Building a superpotential for the Cornell potential for bottom–charm mesons, one function at a time

In the continuum in three dimensions, H = −0.4∇² + V(r), in GeV and GeV⁻¹, for a reduced mass of 1.25, with V(r) = −0.6/r + 0.15r. Bound the lowest level E with ℓ = 0 and with ℓ = 1 by factorizing H. Errors are relative to the kinetic energy.

Bounds are rounded outwards (lower ones down, upper ones up). Errors come from the printed numbers, unless stated otherwise; those marked "under" are worst cases, rounded up.

For ℓ = 0 and any φ(r), let A = d/dr − 1/r + φ. On reduced radial functions H = 0.4A†A + L, where L = V + 0.4(φ′ + 2φ/r − φ²), so E ≥ inf L (Barta), as A†A ≥ 0. If the solution of Au = 0 has a finite norm and energy, it gives the upper bound ⟨L⟩. Maximizing inf L is a convex problem. Of 32 candidate terms, each step adds the one that does best and can be rounded and proved in interval arithmetic, with near ties going to the shorter formula. A few of the others, picked by rank, are compared with it, using unrounded and uncertified optima. The tables give each step's bounds, L at a few radii, and the time to round and prove the lower bound. Errors are measured from the middle of the node count's interval.

1. Alone, √(2 + r) leaves an error of 1.7%. Using a constant instead would make it 10 times as large, and using 1/(5 + r) instead would make it 19 times as large. With φ = 0.54√(2 + r), L = −0.6/r − 0.23328 + 0.03336r + 0.432√(2 + r)/r + 0.108/√(2 + r) ≥ 0.0106, tightest at r ≈ 1.0. Here u = r exp(−0.36(2 + r)^(3/2)).
2. Adding r/√(25 + r²) removes 81% of the error. That gain would be 94% as large with a constant, 88% with √(5 + r) and under 1% with 1/r. With φ = 0.5304√(2 + r) + 0.095r/√(25 + r²), L = −0.6/r − 0.225059328 + 0.037470336r + 0.42432√(2 + r)/r − 0.0403104r√(2 + r)/√(25 + r²) + 0.10608/√(2 + r) + 0.114/√(25 + r²) − 0.00361r²/(25 + r²) − 0.038r²/(25 + r²)^(3/2) ≥ 0.0163, tightest at r ≈ 1.5. Here u = r exp(−0.3536(2 + r)^(3/2) − 0.095√(25 + r²)).
3. Adding r e^(−0.2r) removes 93% of the error. That gain would be 92% as large with r/√(4 + r²), 81% with √(1 + r) and 50% with 1/r. With φ = 0.53034√(2 + r) + 0.173r/√(25 + r²) − 0.01948r e^(−0.2r), φ′ = 0.26517/√(2 + r) + 4.325/(25 + r²)^(3/2) + 0.003896(r − 5)e^(−0.2r) and L ≥ 0.017539, tightest at r ≈ 0.65 and 2.1.
4. Adding r e^(−0.04r²) removes 44% of the error. That gain would be 85% as large with r/(4 + r²). With φ = 0.530331√(2 + r) + 0.19r/√(25 + r²) − 0.017r e^(−0.2r) − 0.00544r e^(−0.04r²), φ′ = 0.2651655/√(2 + r) + 4.75/(25 + r²)^(3/2) + 0.0034(r − 5)e^(−0.2r) + 0.0002176(2r² − 25)e^(−0.04r²) and L ≥ 0.017581, tightest at r ≈ 0.90 and 2.5.
5. Adding 1/(1 + r) removes 97% of the error. That gain would be 99.5% as large with √(0.5 + r). With φ = 0.5268√(2 + r) + 0.19642r/√(25 + r²) − 0.00752r e^(−0.2r) − 0.0111217r e^(−0.04r²) + 0.0050385/(1 + r), φ′ = 0.2634/√(2 + r) + 4.9105/(25 + r²)^(3/2) + 0.001504(r − 5)e^(−0.2r) + 0.000444868(2r² − 25)e^(−0.04r²) − 0.0050385/(1 + r)² and L ≥ 0.0176333, tightest at r ≈ 0.29, 0.96 and 2.1.

A validated node count gives 0.017634894 < E < 0.017634895, with a kinetic energy near 0.406.
step | lower | error | upper | error | L(0.2) | L(0.68) | L(1.3) | L(2.2) | L(4) | time
1 | 0.0106 | 1.7% | 0.01774 | 0.026% | 0.0500 | 0.0130 | 0.0117 | 0.0225 | 0.0588 | 10 ms
2 | 0.0163 | 0.33% | 0.0176403 | 0.0013% | 0.0212 | 0.0179 | 0.0164 | 0.0176 | 0.0304 | 50 ms
3 | 0.017539 | 0.024% | 0.01763513 | 0.000058% | 0.017792 | 0.017540 | 0.017595 | 0.017549 | 0.02053 | 90 ms
4 | 0.017581 | 0.013% | 0.017634912 | 4.3×10⁻⁶% | 0.018087 | 0.017608 | 0.017610 | 0.017591 | 0.018365 | 0.1 s
5 | 0.0176333 | 0.00039% | 0.0176348944 | under 2×10⁻⁷% | 0.0176402 | 0.0176346 | 0.0176342 | 0.0176334 | 0.0176337 | 0.3 s

Refitting without one term multiplies the final unrounded error by 3800 (√(2 + r)), 490 (r/√(25 + r²)), 24 (r e^(−0.2r)), 58 (r e^(−0.04r²)) and 34 (1/(1 + r)).

For ℓ = 1, L = V + 0.4(φ′ + 4φ/r − φ²).

1. Alone, √(0.5 + r) leaves an error of 4.6%. Using a constant instead would make it 4.9 times as large, and using 1/(10 + r) instead would make it 6.9 times as large. With φ = 0.531√(0.5 + r), L = −0.6/r − 0.0563922 + 0.0372156r + 0.8496√(0.5 + r)/r + 0.1062/√(0.5 + r) ≥ 0.44, tightest at r ≈ 3.4. Here u = r² exp(−0.354(0.5 + r)^(3/2)).
2. Adding r/(4 + r²) removes 92% of the error. That gain would be 99% as large with r e^(−0.5r). With φ = 0.554√(0.5 + r) − 0.299r/(4 + r²), L = −0.6/r − 0.0613832 + 0.0272336r + 0.8864√(0.5 + r)/r + 0.1108/√(0.5 + r) + 0.1325168r√(0.5 + r)/(4 + r²) − 0.598/(4 + r²) + 0.2034396r²/(4 + r²)² ≥ 0.4541, tightest at r ≈ 1.8 and 3.6. Here u = r² (4 + r²)^(0.1495) exp(−277(0.5 + r)^(3/2)/750).
3. Adding r/(0.25 + r²) removes 53% of the error. That gain would be 96% as large with r/√(0.25 + r²). With φ = 0.549√(0.5 + r) − 0.236r/(4 + r²) − 0.0245r/(0.25 + r²), φ′ = 0.2745/√(0.5 + r) + 0.236(2 + r)(r − 2)/(4 + r²)² + 0.098(1 + 2r)(2r − 1)/(1 + 4r²)² and L ≥ 0.45471, tightest at r ≈ 1.4 and 3.2.

A validated node count gives 0.45525193 < E < 0.45525195, with a kinetic energy near 0.331.
step | lower | error | upper | error | L(0.7) | L(1.6) | L(2.5) | L(3.6) | L(6) | time
1 | 0.44 | 4.6% | 0.45574 | 0.15% | 0.539 | 0.471 | 0.447 | 0.441 | 0.470 | 10 ms
2 | 0.4541 | 0.35% | 0.4552612 | 0.0028% | 0.4832 | 0.4543 | 0.4545 | 0.4541 | 0.4624 | 30 ms
3 | 0.45471 | 0.16% | 0.4552561 | 0.0013% | 0.45625 | 0.45483 | 0.45499 | 0.45495 | 0.4679 | 50 ms

At step 3 the dual optimum (uncertified), the lowest-energy distribution that these terms can't rule out, puts probabilities 0.2988 and 0.7012 at r ≈ 1.325 and 3.174. Its ⟨r⟩ ≈ 2.62 and ⟨V⟩ ≈ 0.125 compare with the true 2.62 and 0.124.

These factorizations alone put the excitation energy between 0.43707 and 0.43763.